Delsarte–Yudin bounds for 8 particles on the sphere S³ with the flat-topped repulsion exp(−(r/1.5)⁸)

N = 8 classical particles lie on the unit sphere in ℝ⁴, and r is the chord between two. The energy E sums exp(−(r/1.5)⁸) over all 28 pairs, and E₀ is its minimum. Particles may coincide.

Bounds, including those on the energy's second difference in N, are rounded outwards (lower ones down, upper ones up). Gaps and the slack on the trial come from the printed bounds.

Write exp(−(r/1.5)⁸) as f(t), with t = x·y = 1 − r²/2. The zonal polynomials of S³ are P₁ = t, P₂ = (4t² − 1)/3, P₃ = 2t³ − t, P₄ = (16t⁴ − 12t² + 1)/5, P₅ = (16t⁵ − 16t³ + 3t)/3, … By the addition theorem, each structure factor S_k = 1 + (1/4) Σ_pairs P_k(t) is a sum of squares. For h = Σ c_k P_k,
E = 32 c₀ − 4 h(1) + Σ_pairs (f − h) + 4 Σ_(k≥1) c_k S_k,
so E₀ ≥ 32 c₀ − 4 h(1) if h ≤ f and c₁, c₂, … ≥ 0. Numerically f = 0.512 + 0.750 P₁ − 0.0302 P₂ − 0.367 P₃ + 0.0347 P₄ + 0.157 P₅ − 0.0275 P₆ + … The negative P₂ term rules out h = f.

Linear programs find h, and interval arithmetic proves h ≤ f. The dual optimum (uncertified) gives a particle w partners at each contact point t, and its first negative S_k shows the least degree worth trying next.
degree | t (w) with w ≥ 0.01 | f(t) | lower bound | next S_k ≤ −0.002 (k ≤ 20) | seconds
1 | −0.391 (5.8), 1 (1.2) | 0.097, 1 | 7.217 | – | 0.02

The best of 300 descents puts the particles on 4 sites, to within r = 0.02: 4 sites holding 2. Pairs of sites lie at t = −1/3 (×6). Its S_k start 0, 0.89, 3.6, 1.8, 1.1, 2.7. Its verified energy gives 7.217 ≤ E₀ ≤ 7.337. Random positions average 14.342, so the correlation energy (the amount that the upper bound saves) is 7.005. Relative to the correlation energy, the gap is 1.7% at degree 1.

A short certificate is exactly
h = 0.3503 + 0.649 P₁,
with h ≤ f proved on 9 subintervals. It has h(1) = 0.9993 against f(1) = 1, so E₀ ≥ 7.212. Its slack on the trial is 0.125. From unrounded values, the S_k supply under 0.1% of that. The table shares out the rest, assigning the trial's pairs to the nearest local minimum of f − h.
t | P₁ | f | h | pairs | share of slack
−0.391 | −0.391 | 0.0966 | 0.0965 | 24 | 97.7%
1 | 1 | 1.0000 | 0.9993 | 4 | 2.3%

The same h gives E₀ ≥ 0.17515N² − 0.49965N for every N.
N | lower | trial's sites × occupancy | upper
6 | 3.307 | 3×2 | 3.509
7 | 5.084 | 3×2 + 1×1 | 5.344
8 | 7.212 | 4×2 | 7.337
9 | 9.690 | 1×3 + 3×2 | 10.073
10 | 12.518 | 2×3 + 2×2 | 12.985
With the best bounds for 8, this puts E₀(9) − 2E₀(8) + E₀(7) between 0.10 and 0.99.

Must particles come close? If all pairs have r ≥ r₀, h ≤ f is only needed there, and degree 20 gives E ≥ 7.233 for r₀ = 0.1, E ≥ 7.282 for r₀ = 0.2 and E ≥ 7.366 for r₀ = 0.3. The last exceeds the upper bound, so every ground state has a pair with r < 0.3.